Order of two Bloch levels at Γ in a hexagonal lattice with plane group p6

A particle in the infinite continuum has H = −∇² + V, with

V = −0.2 C₁ + 0.2 C₂ + 0.1 C₃
C₁ = cos(2x − y) + cos(x − 2y) + cos(x + y)
C₂ = cos 2x + cos 2y + cos(2x − 2y)
C₃ = cos(3x − y) + cos(2x − 3y) + cos(x + 2y)

The coordinates are the phases bᵢ·r of the cell's reciprocal basis, so ∇² = ∂x² + ∂x∂y + ∂y², with energies in units of ħ²b₁²/2m. Reciprocal vectors G = (h, j) have integer entries, and |G|² = h² + hj + j².

At Bloch vector k = (0, 0), sector A is even under (x, y) → (y, −x + y). Sector B is odd under (y, −x + y). Bound their lowest levels, E_A and E_B, and Δ = E_B − E_A.

Bounds are rounded outwards (lower ones down, upper ones up). Percentages and bounds on Δ come from the printed numbers.

Term by term V ≥ −(0.2×3 + 0.2×3 + 0.1×3) = −1.5, and subdividing the cell proves V ≥ v = −1.06.

Sector A has symmetrized waves of kinetic energy 0, 1, 3, …, of which twelve are needed.

function | kinetic energy t | mean square
f₁ = 1 | 0 | 1
f₂ = cos x + cos y + cos(x − y) | 1 | 3/2
f₃ = cos(2x − y) + cos(x − 2y) + cos(x + y) | 3 | 3/2
f₄ = cos 2x + cos 2y + cos(2x − 2y) | 4 | 3/2
f₅ = cos(3x − y) + cos(2x − 3y) + cos(x + 2y) | 7 | 3/2
f₆ = cos(3x − 2y) + cos(2x + y) + cos(x − 3y) | 7 | 3/2
f₇ = cos 3x + cos 3y + cos(3x − 3y) | 9 | 3/2
f₈ = cos(4x − 2y) + cos(2x − 4y) + cos(2x + 2y) | 12 | 3/2
f₉ = cos(4x − y) + cos(3x − 4y) + cos(x + 3y) | 13 | 3/2
f₁₀ = cos(4x − 3y) + cos(3x + y) + cos(x − 4y) | 13 | 3/2
f₁₁ = cos 4x + cos 4y + cos(4x − 4y) | 16 | 3/2
f₁₂ = cos(5x − 2y) + cos(3x − 5y) + cos(2x + 3y) | 19 | 3/2

C₁f₁ = f₃
C₂f₁ = f₄
C₃f₁ = f₅
Vf₁ = −0.2 f₃ + 0.2 f₄ + 0.1 f₅
C₁f₃ = (3/2) f₁ + f₃ + f₇ + (1/2) f₈
C₂f₃ = f₂ + (1/2) f₅ + (1/2) f₆ + (1/2) f₉ + (1/2) f₁₀
C₃f₃ = (1/2) f₂ + (1/2) f₄ + (1/2) f₆ + (1/2) f₁₀ + (1/2) f₁₁ + (1/2) f₁₂
Vf₃ = −0.3 f₁ + 0.25 f₂ − 0.2 f₃ + 0.05 f₄ + 0.1 f₅ + 0.15 f₆ − 0.2 f₇ − 0.1 f₈ + 0.1 f₉ + 0.15 f₁₀ + 0.05 f₁₁ + 0.05 f₁₂

So f₁ has energy θ = 0, and squared couplings (after normalization) w₃ = 0.2²×(3/2) = 0.06, w₄ = 0.2²×(3/2) = 0.06 and w₅ = 0.1²×(3/2) = 0.015. Orthogonal to f₁ and f₃, H ≥ t + v ≥ 1 − 1.06 = −0.06. So E = −0.0918 is a lower bound if the Schur complement of H − E on f₁ and f₃ is nonnegative. Each other function lowers that by at most the product of its couplings over t + v − E, which leaves [[a, b], [b, c]], with
a = 0.0918 − 0.06/3.0318 − 0.015/6.0318 ≥ 0.06952
c = 4.3377 − 0.09375/0.0318 − 0.00375/3.0318 − 0.04875/6.0318 − 0.06/8.0318 − 0.015/11.0318 − 0.04875/12.0318 − 0.00375/15.0318 − 0.00375/18.0318 ≥ 1.36692
|b| = |−0.3 − 0.015/3.0318 − 0.015/6.0318| ≤ 0.30744
As a > 0 and ac ≥ b², E_A ≥ −0.0918. From above, f₁ + u f₃ has energy (−0.6 u + 4.2 u²)/(1 + 1.5 u²), and u = 0.071 gives E_A ≤ −0.0212.

Sector B starts at t = 1, 3, 4, …, of which twelve are needed.

function | t | mean square
g₁ = sin x − sin y − sin(x − y) | 1 | 3/2
g₂ = sin(2x − y) − sin(x − 2y) − sin(x + y) | 3 | 3/2
g₃ = sin 2x − sin 2y − sin(2x − 2y) | 4 | 3/2
g₄ = sin(3x − y) − sin(2x − 3y) − sin(x + 2y) | 7 | 3/2
g₅ = sin(3x − 2y) − sin(2x + y) − sin(x − 3y) | 7 | 3/2
g₆ = sin 3x − sin 3y − sin(3x − 3y) | 9 | 3/2
g₇ = sin(4x − 2y) − sin(2x − 4y) − sin(2x + 2y) | 12 | 3/2
g₈ = sin(4x − y) − sin(3x − 4y) − sin(x + 3y) | 13 | 3/2
g₉ = sin(4x − 3y) − sin(3x + y) − sin(x − 4y) | 13 | 3/2
g₁₀ = sin 4x − sin 4y − sin(4x − 4y) | 16 | 3/2
g₁₁ = sin(5x − 3y) − sin(3x + 2y) − sin(2x − 5y) | 19 | 3/2
g₁₂ = sin(5x − y) − sin(4x − 5y) − sin(x + 4y) | 21 | 3/2

C₁g₁ = g₁ − g₃ + (1/2) g₄ − (1/2) g₅
C₂g₁ = −(1/2) g₁ − (1/2) g₄ + (1/2) g₅ + (1/2) g₆
C₃g₁ = −(1/2) g₂ + (1/2) g₃ + (1/2) g₅ − (1/2) g₆ − (1/2) g₇ + (1/2) g₈
Vg₁ = −0.3 g₁ − 0.05 g₂ + 0.25 g₃ − 0.2 g₄ + 0.25 g₅ + 0.05 g₆ − 0.05 g₇ + 0.05 g₈
C₁g₃ = −g₁ − (1/2) g₄ + (1/2) g₅ + (1/2) g₈ − (1/2) g₉
C₂g₃ = −g₃ + (1/2) g₁₀
C₃g₃ = (1/2) g₁ − (1/2) g₂ − (1/2) g₆ + (1/2) g₉ − (1/2) g₁₁ + (1/2) g₁₂
Vg₃ = 0.25 g₁ − 0.05 g₂ − 0.2 g₃ + 0.1 g₄ − 0.1 g₅ − 0.05 g₆ − 0.1 g₈ + 0.15 g₉ + 0.1 g₁₀ − 0.05 g₁₁ + 0.05 g₁₂

Here θ = 1 − 0.3 = 0.7, and w₂ = 0.05² = 0.0025, w₃ = 0.25² = 0.0625, w₄ = 0.2² = 0.04, w₅ = 0.25² = 0.0625, w₆ = 0.05² = 0.0025, w₇ = 0.05² = 0.0025 and w₈ = 0.05² = 0.0025. Keeping g₁ and g₃, with E = 0.6567 below 3 − 1.06:
a = 0.0433 − 0.0025/1.2833 − 0.1025/5.2833 − 0.0025/7.2833 − 0.0025/10.2833 − 0.0025/11.2833 ≥ 0.02114
c = 3.1433 − 0.0025/1.2833 − 0.02/5.2833 − 0.0025/7.2833 − 0.0325/11.2833 − 0.01/14.2833 − 0.0025/17.2833 − 0.0025/19.2833 ≥ 3.13336
|b| = |0.25 − 0.0025/1.2833 + 0.045/5.2833 + 0.0025/7.2833 + 0.005/11.2833| ≤ 0.25736
As a > 0 and ac ≥ b², E_B ≥ 0.6567. From above, g₁ + u g₃ has energy (0.7 + 0.5 u + 3.8 u²)/(1 + u²), and u = −0.08 gives E_B ≤ 0.6800.

So far 0.6779 ≤ Δ ≤ 0.7718, which already puts A lower. Now let P project on a sector's n functions of least kinetic energy, listed above or not. Ritz's upper bound ignores the rest. Schur's lower bound keeps the couplings to them, but lowers V to −1.06 among them. Aronszajn's lowers W = V + 1.06 ≥ 0 to WP(PWP)⁻¹PW, and also bounds the second level, which Temple's inequality needs.

sector | n | Ritz (upper) | Schur | Aronszajn | Temple | (upper − best lower)/splitting | time
A | 1 | 0.000 | −0.061 | −0.061 | no bound | 8.7% | 2 ms
A | 3 | −0.021 | −0.047 | −0.046 | −0.115 | 3.6% | 3 ms
A | 7 | −0.039615 | −0.039710 | −0.039708 | −0.040855 | 0.013% | 3 ms
A | 16 | −0.03970218 | −0.03970223 | −0.03970223 | −0.03970347 | 7.1×10⁻⁶% | 3 ms
B | 1 | 0.700 | 0.650 | 0.653 | 0.559 | 6.7% | 2 ms
B | 3 | 0.680 | 0.657 | 0.658 | 0.632 | 3.1% | 2 ms
B | 7 | 0.66116 | 0.66067 | 0.66068 | 0.65897 | 0.069% | 2 ms
B | 16 | 0.66071388 | 0.66071348 | 0.66071348 | 0.66070977 | 5.7×10⁻⁵% | 3 ms

Hence 0.70041566 ≤ Δ ≤ 0.70041611, and A is lower. Among all the levels at this k (uncertified), E_A is band 1 and E_B is band 2.

First-order perturbation theory gives Δ = 0.7. Second order gives 0 − 0.06/3 − 0.06/4 − 0.015/7 ≈ −0.037143 for A, which is provably too high, by about 0.37% of |Δ|. For B it gives 0.7 − 0.0025/2 − 0.0625/3 − 0.1025/6 − 0.0025/8 − 0.0025/11 − 0.0025/12 ≈ 0.660085, which is provably too low, by about 0.090% of |Δ|.

Against E_A ≈ −0.03970223 (from a more precise calculation), at n = 7 the Ritz value, −0.03961509, is 0.00008714 too high and the Schur bound, −0.03970960, is 0.00000737 too low. The omitted part of the state has mean kinetic energy 13 and mean potential −0.1 (uncertified), where the bound assumes −1.06. Giving every omitted function the least of their kinetic energies, 12, makes the Schur bound −0.03971671, which multiplies its error by 2.0. Using the floor −1.5 instead makes the Schur bound −0.03971333, which multiplies its error by 1.5.